Power iteration with two-sided bounds for two electrons on a graph of eight sites and 14 bonds

The bonds ⟨ij⟩ are 1–2, 1–3, 2–3, 2–4, 2–5, 2–6, 3–4, 3–5, 3–6, 5–6, 5–7, 5–8, 6–7, 6–8. An up and a down electron hop with amplitude −t, and have energy U on the same site and V on bonded sites. Enclose the lowest eigenvalue E₀ for
  (a) t = 1; U = 6; V = −2
  (b) t = 1; U = 2; V = −4
  (c) t = 1; U = 3; V = −4

Bounds are rounded outwards (lower ones down, upper ones up). Percentages come from the rounded numbers as printed.

(a) Let ψ depend on the particles' sites, in the order named. No off-diagonal element is positive, so by Perron–Frobenius some ground state is nonnegative and has every symmetry. Up to the site permutations (1 7 4 8)(2 5 3 6), (1 4) and (2 3), and exchanging the electrons, the amplitudes (with their weights) are ψ₁ on [1,1] (4), ψ₂ on [1,2] (16), ψ₃ on [1,4] (4), ψ₄ on [1,5] (16), ψ₅ on [1,7] (8), ψ₆ on [2,2] (4), ψ₇ on [2,3] (4), ψ₈ on [2,5] (8). The weight w counts the configurations that share an amplitude. H is symmetric for the squared norm Σ wψ², and ⟨H⟩ = Σ wψ(Hψ)/Σ wψ². On the amplitudes, H acts as
  (Hψ)₁ = 6ψ₁ − 4ψ₂
  (Hψ)₂ = −ψ₁ − 3ψ₂ − ψ₃ − 2ψ₄ − ψ₆ − ψ₇
  (Hψ)₃ = −4ψ₂
  (Hψ)₄ = −2ψ₂ − ψ₄ − 2ψ₅ − 2ψ₈
  (Hψ)₅ = −4ψ₄
  (Hψ)₆ = −4ψ₂ + 6ψ₆ − 2ψ₇ − 4ψ₈
  (Hψ)₇ = −4ψ₂ − 2ψ₆ − 2ψ₇ − 4ψ₈
  (Hψ)₈ = −4ψ₄ − 2ψ₆ − 2ψ₇ − 4ψ₈

For any positive ψ, E₀ lies between the least and the greatest ratio Hψ/ψ (Collatz–Wielandt), taken entry by entry. A well-chosen constant minus H amplifies the ground state. Apply 4 − H repeatedly, removing common factors. Each row gives valid bounds, rounded outwards, with the first entry that sets each, and the best are kept:
ψ | Hψ | least ratio | greatest ratio
(1, 1, 1, 1, 1, 1, 1, 1) | (2, −9, −4, −7, −4, −4, −12, −12) | −12.0000 (ψ₇) | 2.0000 (ψ₁)
(2, 13, 8, 11, 8, 8, 16, 16) | (−40, −95, −52, −85, −44, −100, −164, −156) | −20.0000 (ψ₁) | −5.5000 (ψ₅)
(48, 147, 84, 129, 76, 132, 228, 220) | (−300, −1191, −588, −1015, −516, −1132, −2188, −2116) | −9.6182 (ψ₈) | −6.2500 (ψ₁)
The last ψ has ⟨H⟩ = −11782400/1360480 ≤ −8.6604.

Hence −9.6182 ≤ E₀ ≤ −8.6604, a gap of 14% of the trial energy's depth below the best unsymmetrized configuration (at −2). Numerically (uncertified) E₀ ≈ −8.8181, so the lower bound has 84% of the slack.

(b) Now
  (Hψ)₁ = 2ψ₁ − 4ψ₂
  (Hψ)₂ = −ψ₁ − 5ψ₂ − ψ₃ − 2ψ₄ − ψ₆ − ψ₇
  (Hψ)₃ = −4ψ₂
  (Hψ)₄ = −2ψ₂ − ψ₄ − 2ψ₅ − 2ψ₈
  (Hψ)₅ = −4ψ₄
  (Hψ)₆ = −4ψ₂ + 2ψ₆ − 2ψ₇ − 4ψ₈
  (Hψ)₇ = −4ψ₂ − 2ψ₆ − 4ψ₇ − 4ψ₈
  (Hψ)₈ = −4ψ₄ − 2ψ₆ − 2ψ₇ − 6ψ₈

Apply 1 − H repeatedly:
ψ | Hψ | least ratio | greatest ratio
(1, 1, 1, 1, 1, 1, 1, 1) | (−2, −11, −4, −7, −4, −8, −14, −14) | −14.0000 (ψ₇) | −2.0000 (ψ₁)
(3, 12, 5, 8, 5, 9, 15, 15) | (−42, −108, −48, −72, −32, −120, −186, −170) | −14.0000 (ψ₁) | −6.4000 (ψ₅)
(45, 120, 53, 80, 37, 129, 201, 185) | (−390, −1188, −480, −764, −320, −1364, −2282, −2090) | −11.3533 (ψ₇) | −8.6486 (ψ₅)
The last ψ has ⟨H⟩ = −9157312/865056 ≤ −10.5858.

Hence −11.3533 ≤ E₀ ≤ −10.5858, a gap of 12% of the trial energy's depth below the best unsymmetrized configuration (at −4). Numerically E₀ ≈ −10.7023, so the lower bound has 85% of the slack.

(c) Now
  (Hψ)₁ = 3ψ₁ − 4ψ₂
  (Hψ)₂ = −ψ₁ − 5ψ₂ − ψ₃ − 2ψ₄ − ψ₆ − ψ₇
  (Hψ)₃ = −4ψ₂
  (Hψ)₄ = −2ψ₂ − ψ₄ − 2ψ₅ − 2ψ₈
  (Hψ)₅ = −4ψ₄
  (Hψ)₆ = −4ψ₂ + 3ψ₆ − 2ψ₇ − 4ψ₈
  (Hψ)₇ = −4ψ₂ − 2ψ₆ − 4ψ₇ − 4ψ₈
  (Hψ)₈ = −4ψ₄ − 2ψ₆ − 2ψ₇ − 6ψ₈

Apply 2 − H repeatedly:
ψ | Hψ | least ratio | greatest ratio
(1, 1, 1, 1, 1, 1, 1, 1) | (−1, −11, −4, −7, −4, −7, −14, −14) | −14.0000 (ψ₇) | −1.0000 (ψ₁)
(3, 13, 6, 9, 6, 9, 16, 16) | (−43, −117, −52, −79, −36, −121, −198, −182) | −14.3334 (ψ₁) | −6.0000 (ψ₅)
(49, 143, 64, 97, 48, 139, 230, 214) | (−425, −1391, −572, −907, −388, −1471, −2626, −2410) | −11.4174 (ψ₇) | −8.0833 (ψ₅)
The last ψ has ⟨H⟩ = −12328712/1177400 ≤ −10.4711.

Hence −11.4174 ≤ E₀ ≤ −10.4711, a gap of 15% of the trial energy's depth below the best unsymmetrized configuration (at −4). Numerically E₀ ≈ −10.6226, so the lower bound has 84% of the slack.